Periodic minorants for the fluxonium potential 2φ² − 10 cos φ

A Josephson junction shunted by an inductor, at zero flux, has H = 4n² + V in units of its charging energy, with V = 2φ² − 10 cos φ. Here n = −i d/dφ, and φ runs over the whole line. Bound the two lowest levels, E₀ and E₁.

Bounds, including those on π² and E₁ − E₀, are rounded outwards (lower ones down, upper ones up). Gaps come from the printed numbers.

Replacing the cosine by −10 leaves an oscillator of frequency √32, so E₀ ≥ −7.18 and E₁ ≥ −1.52. To do better, take a whole number M, put z = cos(φ/M), and keep the first J of the positive terms in φ² = M²[2(1 − z) + (1/3)(1 − z)² + (4/45)(1 − z)³ + …], for |φ| ≤ πM. Neumann cuts at ±πM only lower the levels, so in each parity the lesser of the inner level and the least V outside is a lower bound. With M = 2, V > 68.4 outside, as π² > 9.8, and J = 1 gives V ≥ −20z² − 16z + 26 inside. The inner problem's lowest even and odd states ψ have the sign of a factor G, so μₜ = ∫zᵗGψ dφ are moments of a positive measure (Handy and Bessis). Write (H − E)Gh(z) = GR, with primes for d/dz. Then ∫GRψ dφ = 0 is their recursion.
For E₀, with G = 1 and μ₀ = 1:
  R = (z² − 1)h″ + zh′ + (−20z² − 16z + 26 − E)h
  −20μₜ₊₂ − 16μₜ₊₁ + [(t² + 26) − E]μₜ − t(t − 1)μₜ₋₂ = 0
  μ₂ = 1.3 − 0.05E − 0.8μ₁
  μ₃ = −1.04 + 0.04E + 1.99μ₁ − 0.05Eμ₁
  μ₄ = (5364 − 344E + 5E² − 5584μ₁ + 160Eμ₁)/2000
At E = −5.4,
  h = z⁴ − 2z³ + 1.8z² − 0.8z + 0.17
  h′ = 4z³ − 6z² + 3.6z − 0.8
  h″ = 12z² − 12z + 3.6
  R = −20z⁶ + 24z⁵ + 43.4z⁴ − 93.6z³ + 61.12z² − 16.64z + 1.738
R is positive for −1 < z < 1, with minimum 0.016 at z ≈ 0.777. As h > 0 too, the local energy E + R/h exceeds E, and E₀ > −5.4 (Barta).
For E₁, with G = sin(φ/4) and μ₀ = 1:
  R = (z² − 1)h″ + (2z + 1)h′ + (−20z² − 16z + 26.25 − E)h
  −20μₜ₊₂ − 16μₜ₊₁ + [0.25(4t² + 4t + 105) − E]μₜ + tμₜ₋₁ − t(t − 1)μₜ₋₂ = 0
  μ₂ = (105 − 4E − 64μ₁)/80
  μ₃ = (−400 + 16E + 821μ₁ − 20Eμ₁)/400
  μ₄ = (90125 − 5704E + 80E² − 90624μ₁ + 2560Eμ₁)/32000
At E = 4.5,
  h = z⁶ − z⁵ + 0.7z⁴ − 0.1z³ + 0.3z² − 0.11z + 0.049
  h′ = 6z⁵ − 5z⁴ + 2.8z³ − 0.3z² + 0.6z − 0.11
  h″ = 30z⁴ − 20z³ + 8.4z² − 0.6z + 0.6
  R = −20z⁸ + 4z⁷ + 65.75z⁶ − 54.95z⁵ − 10.175z⁴ + 16.825z³ + 0.405z² − 2.1965z + 0.35575
R is positive for −1 < z < 1, with minimum 0.0085 at z ≈ 0.756. Also h > 0, so E₁ > 4.5.

The table has the best bounds found for other M and J too, each with an exactly checked h. Diagonalization guides the choice of M, E and the highest moment, and the times leave out the lower orders run first. The gap is from E₀'s lower bound to its best upper bound, which is given below, relative to E₁ − E₀ ≈ 9.84.

M | J | highest moment in either parity | E₀ ≥ | E₁ ≥ | gap | seconds
2 | 1 | 12 | −4.912 | 4.82 | 0.0023 | 0.2
2 | 2 | 16 | −4.8913 | 4.935 | 1.5×10⁻⁴ | 0.3
3 | 1 | 20 | −4.8993 | 4.894 | 9.6×10⁻⁴ | 0.4
3 | 3 | 24 | −4.889861 | 4.94745 | 1.8×10⁻⁶ | 0.5
4 | 4 | 32 | −4.8898448 | 4.9476256 | 1.2×10⁻⁷ | 1
5 | 8 | 32 | −4.88984382 | 4.9476243 | 1.7×10⁻⁸ | 2

For M = 3 and J = 3 the potential is −41.6z³ + 10.8z² − 22.8z + 43.6. Moments up to z⁴, z⁸, z¹², z¹⁶ and z²⁰ give E₀ ≥ −9.8, −5.27, −4.8995, −4.89001 and −4.889861.

From above, a Gaussian of variance v, and φ times it, have the energies
  1/v + 2v − 10 exp(−0.5v)
  3/v + 6v − 10(1 − v) exp(−0.5v)

oscillator states of each parity | v | E₀ ≤ | E₁ ≤
1 | 0.4 | −4.8873 | 4.988
4 | 0.4 | −4.8898395 | 4.947700
12 | 0.5 | −4.88984365 | 4.9476275
45 | 0.3 | −4.88984365 | 4.9476275

So the best bounds put the transition energy E₁ − E₀ in [9.83746925, 9.83747132].